The best shape of cluster for the two-orbital Kanamori model on the square lattice with flux π at n = 1

Spin-½ electrons move on an infinite two-dimensional lattice with sites A and B in each cell. Each site i also has a second orbital, labelled i′. Each cell's bonds, with the far end's cell offset in brackets, are of two types:
  α: A–B, B–A(1,0), with t = 1, t′ = 0.2
  β: A–A(0,1), with t = 1, t′ = 0.2; B–B(0,1), with t = −1, t′ = −0.2
Each site has four bonds.

  H = Σ_bonds [−t T_ij − t′ T_i′j′] + Σ_sites [U d_i + U₂ d_i′ + ε′ n_i′ + U′ n_i n_i′ − J_H(2 S_i·S_i′ + (1/2) n_i n_i′ − P_ii′)],

with T_ij = Σ_σ (c†_iσ c_jσ + h.c.), n_i = n_i↑ + n_i↓, d_i = n_i↑ n_i↓, S_i the spin at i and P_ij = c†_i↑ c†_i↓ c_j↓ c_j↑ + h.c. Here U = 4, U₂ = 4, ε′ = 2, U′ = 3.2 and J_H = 0.4. There is n = 1 electron per site, and e is the ground-state energy per site.

Which of these clusters of four sites gives the highest lower bound on e? Sites are named by position, so B10 is site B of cell (1,0).
  (a) A00 B00 A01 A10
  (b) A00 B00 B01 A10
  (c) A00 A01 B01 A02
  (d) A00 B00 A01 B01

Bounds are rounded outwards (lower ones down, upper ones up). Gaps come from the printed numbers.

Averaging a ground state over the lattice's symmetries keeps its energy and gives equivalent terms equal means. All sites are equivalent. Symmetries may change signs of c, so within a type a hopping on a bond of opposite t counts with a minus sign. So if a cluster operator h has the same total coefficient, for each type of term, as one cell of H − μ Σ (n_i + n_i′), then 2e − 2μ = ⟨h⟩, which is at least the lowest level λ of h over all sectors of particle number and Sᶻ. Each bound has its own best μ, and a cluster's means refer to a mixture of the lowest states of h with the right density. A cell has two α bonds and two β bonds, so with the sites numbered as listed, equal weights are:
cluster | bonds | shape | weight of a bond (α, β) | of a site
(a) | α 12 24, β 13 | path | 1, 2 | 1/2
(b) | α 12 24, β 23 | star | 1, 2 | 1/2
(c) | α 23, β 12 24 | star | 2, 1 | 1/2
(d) | α 12 34, β 13 24 | 4-ring | 1, 1 | 1/2

Upper bounds come from trial states. Uncorrelated sites, filled at random so as to minimize just the on-site terms, have energy 0. A Hartree–Fock state in a doubled cell (local spins up to 0.23 per orbital, hardly any net spin) gives e ≤ −0.9350. Separate strips holding 3/4 of the bonds, in matrix-product states of bond dimension 50, give e ≤ −0.8825. A gap is the distance from a lower bound to −0.9350, relative to the energy 0.9350 gained over the uncorrelated sites.

Each bound is at its best μ. N lists the particle numbers in one optimal mixture, with uncertified probabilities.
cluster | equal weights | optimized weights | gap | N | seconds
(a) | −2.3270 | −1.9799 | 112% | 3 (0.06), 4 (0.88), 5 (0.06) | 28
(b) | −1.8987 | −1.6414 | 76% | 3 (0.22), 4 (0.56), 5 (0.22) | 7
(c) | −1.8987 | −1.6414 | 76% | 3 (0.22), 4 (0.56), 5 (0.22) | 7
(d) | −1.9644 | −1.9644 | 110% | 4 | 6

Clusters (b) and (c) tie for best either way. More bonds do not settle it: (d) has 4, against 3 in (b). Reweighting helps (a) most, by 0.3471.

The weights of (a), at μ = 1.99, round to
  h = −1.86 T_12 − 0.14 T_24 − 0.32 T_1′2′ − 0.08 T_2′4′ − 2 T_13 − 0.4 T_1′3′ + 0.09 P_11′ + 0.3 P_22′ + 0.38 P_33′ + 0.03 P_44′ − 0.68 S_1·S_1′ − 0.4 S_2·S_2′ − 0.49 S_3·S_3′ − 0.03 S_4·S_4′ + 5.9 d_1 + 1.15 d_2 + 1.16 d_3 − 0.21 d_4 − 0.47 d_1′ + 3.72 d_2′ + 4.21 d_3′ + 0.54 d_4′ + 5.25 n_1 n_1′ + 0.94 n_2 n_2′ − 0.19 n_3 n_3′ − 2.06 n_1′ + 0.77 n_2′ + 1.31 n_3′ − 2.94 n_1 − 0.57 n_2 − 0.57 n_3 + 0.1 n_4.
With 0, 1, 2, … electrons the lowest levels are about 0.00, −4.73, −7.61, −7.936, −7.940, −7.947, −7.950, −7.62, −7.19, −6.65, −6.12, −5.02, −2.40, 2.78, 9.05, 18.03, 32.08. The proved minimum gives e ≥ [−7.9497 + 1.99 × 2]/2 ≥ −1.9849. A separate certificate, not shown, has less rounded coefficients, and its own minimum over all particle numbers gives −1.9799.

For (b), at μ = 1.99, h is the sum over rows of the coefficient times the average of the operators.
operators | equal share | mean at equal shares (uncertified) | optimized coefficient, rounded
d_i, total 8:
  d_1, d_4 | 1/2 | 0.05 | 0.02
  d_2 | 1/4 | 0.21 | 6.82
  d_3 | 1/4 | 0.18 | 1.16
d_i′, total 8:
  d_1′, d_4′ | 1/2 | 0.00006 | 6.42
  d_2′ | 1/4 | 0.0001 | −0.86
  d_3′ | 1/4 | 0.0002 | 2.44
n_i n_i′, total 6:
  n_1 n_1′, n_4 n_4′ | 1/2 | 0.00 | 0.78
  n_2 n_2′ | 1/4 | 0.00 | 3.75
  n_3 n_3′ | 1/4 | 0.00 | 1.47
S_i·S_i′, total −1.6:
  S_1·S_1′, S_4·S_4′ | 1/2 | 0.00 | −0.87
  S_2·S_2′ | 1/4 | 0.00 | −0.33
  S_3·S_3′ | 1/4 | 0.00 | −0.4
P_ii′, total 0.8:
  P_11′, P_44′ | 1/2 | −0.003 | 0.38
  P_22′ | 1/4 | −0.01 | 0.11
  P_33′ | 1/4 | −0.01 | 0.31
n_i′, total 0.02:
  n_1′, n_4′ | 1/2 | 0.0001 | 0.83
  n_2′ | 1/4 | 0.0003 | −1.6
  n_3′ | 1/4 | 0.0004 | 0.79
n_i, total −3.98:
  n_1, n_4 | 1/2 | 1.00 | 0
  n_2 | 1/4 | 1.00 | −3.41
  n_3 | 1/4 | 1.00 | −0.57
The terms that leave no choice add −2(T_12 + T_24)/2 − 0.4(T_1′2′ + T_2′4′)/2 − 2(−T_23) − 0.4(−T_2′3′).
The levels are about 0.00, −4.78, −7.21, −7.263, −7.263, −7.262, −7.20, −6.70, −6.49, −5.30, −4.06, −0.67, 3.71, 8.12, 13.73, 20.49, 32.08. The proved minimum gives e ≥ [−7.2634 + 1.99 × 2]/2 = −1.6417. A separate certificate with less rounded coefficients gives −1.6414. Equal weights let ⟨d_2⟩ exceed ⟨d_1⟩ by 0.16, and the optimum brings both to about 0.16.

The gap 0.7064 of (b) splits among the terms of H by the difference of their uncertified means (each T as on the first bond of its type):
term | coefficient per site | mean in the bound | in the best trial state | part of the gap
T_ij on α bonds | −1 | 0.7805 | 0.8650 | −0.085
T_ij on β bonds | −1 | 1.5055 | 0.8650 | 0.641
d_i | 4 | 0.1619 | 0.1987 | 0.147
Seven smaller terms, not listed, make up 0.003.

Two shapes can share H, each adding its own λ. Pairing (b) with (c) gives −1.5190. No other pair was tried.

Result: −1.5190 ≤ e ≤ −0.9350, a gap of 62%. The lower bound comes from pairing (b) with (c), by a separate certificate that is not shown.

With U, U₂, U′ and J_H set to zero, the optimized bounds become (a) −2.8285, (b) −2.4495, (c) −2.4495 and (d) −2.8285, so the lead is unchanged.